Is there a complete gap above band 4 of a rectangular lattice with plane group p2gg?

An atom in the infinite continuum has H = −∇² + V with

V = −8 sin 2x sin y + 6 cos 3x cos y.

The coordinates are the phases bᵢ·r of the cell's reciprocal basis, so ∇² = ∂x² + 2∂y², with energies in units of ħ²b₁²/2m. Reciprocal vectors G = (h, j) have integer entries, and |G|² = h² + 2j². Bound Δ = min E₅(k) − max E₄(k), over the whole Brillouin zone of the primitive cell.

Bounds are rounded outwards (lower ones down, upper ones up), and squared distances are rounded up. Percentages and bounds on Δ come from the printed numbers, unless marked “before rounding” or “by slope”.

Term by term V ≥ −(8×1 + 6×1) = −14, and subdividing the cell proves V ≥ v = −9.52. Treated as separate oscillators (uncertified), the wells give Δ ≈ 2.0.

well at (in units of π) | per primitive cell | V | curvatures κ | quanta √(2κ) | lowest level
(0.30, 0.30) | 4 | −9.51 | 16.0, 57.8 | 5.66, 10.8 | −1.28
(0, 1) | 2 | −6.00 | 2.13, 63.9 | 2.06, 11.3 | 0.68

Symmetry and time reversal leave 1/4 of the zone, a quadrilateral with corners Γ = (0, 0), X = (1/2, 0), Y = (0, 1/2) and S = (1/2, 1/2), where |k|² ≤ 3/4. Plane waves up to a cutoff give upper bounds. On the rest H(k) ≥ d(G) = (|G| − |k|max)² − 9.52. If every d exceeds 0.1, subtracting Σ V|G⟩⟨G|V/(d − 0.1) over them (Schur) gives a lower matrix, whose levels below 0.1 are lower bounds at every k. Where a coarse search puts the edges, the two matrices give:

G² up to | waves | least d | E₄ at Γ | E₅ at Γ
4 | 11 | (√6 − 0.866)² − 9.52 ≈ −7.0 | ≤ 0.01, no lower bound | ≤ 1.33, no lower bound
11 | 27 | (√12 − 0.866)² − 9.52 ≈ −2.8 | ≤ −1.56, no lower bound | ≤ 0.75, no lower bound
22 | 51 | (√24 − 0.866)² − 9.52 ≈ 6.7 | [−2.49, −2.23] | [−0.22, −0.01]
44 | 101 | (√48 − 0.866)² − 9.52 ≈ 27.2 | [−2.3156, −2.3114] | [−0.0911, −0.0894]
81 | 183 | (√82 − 0.866)² − 9.52 ≈ 57.5 | [−2.31392, −2.31388] | [−0.09042, −0.09037]

With 183 waves, the symmetry points and corners show that Δ ≤ −0.09 + 2.32 = 2.23:

k | levels for V = 0 | lower bands, roughly | E₄ | E₅
Γ | 0, 1 (×2), 2 (×2) | −2.9, −2.6, −2.6 | [−2.32, −2.31] | [−0.10, −0.09]
X | 1/4 (×2), 9/4 (×6) | −2.8, −2.8, −2.4 | [−2.39, −2.38] | [0.03, 0.04]
Y | 1/2 (×2), 3/2 (×4) | −2.6, −2.6, −2.6 | [−2.58, −2.57] | [0.03, 0.04]
S | 3/4 (×4), 11/4 (×4) | −2.6, −2.6, −2.6 | [−2.60, −2.59] | [0.04, 0.05]

In between, use that H(k) − |k|² is affine in k. Cut the domain into six cells and freeze the four lowest states of each centre. Their top Ritz value is at least E₄ and convex in k, so the corners prove E₄ ≤ −2.20:

corners | top Ritz value there
Γ, (0, 1/4), (1/4, 1/4) | −2.20, −2.38, −2.37
Γ, X, (1/4, 1/4) | −2.20, −2.27, −2.33
(0, 1/4), Y, (1/4, 1/4) | −2.39, −2.48, −2.37
(1/4, 1/4), Y, S | −2.36, −2.46, −2.48
(1/4, 1/4), X, (1/2, 1/4) | −2.36, −2.28, −2.42
(1/4, 1/4), (1/2, 1/4), S | −2.38, −2.42, −2.50

For E₅, cut the domain afresh, and in each cell add to the lower matrix a large multiple of the projector on the centre's four lowest states. That has rank four, so the least eigenvalue μ is still at most E₅. For any point c, μ − |k − c|² is concave in k, so its least value at the corners bounds the whole cell. With rounded entries this gives E₅ ≥ −0.19:

corners | μ there | c | squared distance to c | least difference
Γ, (0, 1/4), (1/4, 1/4) | −0.17, −0.07, −0.05 | (0.04, 0.04) | 0.01, 0.09, 0.14 | −0.19
Γ, X, (1/4, 1/4) | −0.13, −0.02, −0.09 | (0.14, 0.08) | 0.04, 0.15, 0.07 | −0.17
(0, 1/4), Y, (1/4, 1/4) | −0.06, −0.04, −0.05 | (0.11, 0.36) | 0.04, 0.06, 0.05 | −0.10
(1/4, 1/4), Y, S | −0.07, −0.03, −0.02 | (0.24, 0.39) | 0.04, 0.09, 0.10 | −0.12
(1/4, 1/4), X, (1/2, 1/4) | −0.05, −0.05, 0.01 | (0.38, 0.12) | 0.06, 0.05, 0.05 | −0.11
(1/4, 1/4), (1/2, 1/4), S | −0.04, 0.01, −0.03 | (0.37, 0.37) | 0.05, 0.05, 0.06 | −0.09

Conversely, E₄ ≥ −2.313915 at Γ and E₅ ≤ −0.090373 there too, so Δ ≤ 2.223542. The slack is the distance to that, as a share of its size. Now bisect the worst cell repeatedly, each half keeping its parent's bound if that is better. Here the corner values and distances aren't rounded. For comparison, the last column uses only that √(E + 9.52) has slope at most 1 in k, with at least as many cells.

cells | max E₄ ≤ | min E₅ ≥ | Δ ≥ | slack | time | Δ ≥, by slope
2 + 2 | −1.95 | −0.44 | 1.51 | 32% | 27 ms | −3.39
6 + 6 | −2.20 | −0.18 | 2.02 | 9.2% | 0.1 s | −0.89
24 + 24 | −2.3096 | −0.0939 | 2.2157 | 0.35% | 0.4 s | 0.65
100 + 100 | −2.313886 | −0.090411 | 2.223475 | 0.0030% | 2.0 s | 1.50

So 2.223475 ≤ Δ ≤ 2.223542, and the gap is complete. Before rounding, the cutoff's uncertainty in the two levels behind the upper bound makes up nearly all of this interval. Discarding the cells whose bounds rule them out puts the maximum within 0.028 of Γ, up to symmetry. The oscillator estimate is about 0.90 times the gap.

The same proof at other depths gives:

V scaled by | max E₄ | min E₅ | Δ
0.25 | [1.49, 1.50] | [1.77, 1.78] | [0.27, 0.29]
0.5 | [0.40, 0.41] | [1.40, 1.41] | [0.99, 1.01]
0.75 | [−0.91, −0.89] | [0.73, 0.74] | [1.62, 1.65]
1 | [−2.313915, −2.313886] | [−0.090411, −0.090373] | [2.223475, 2.223542]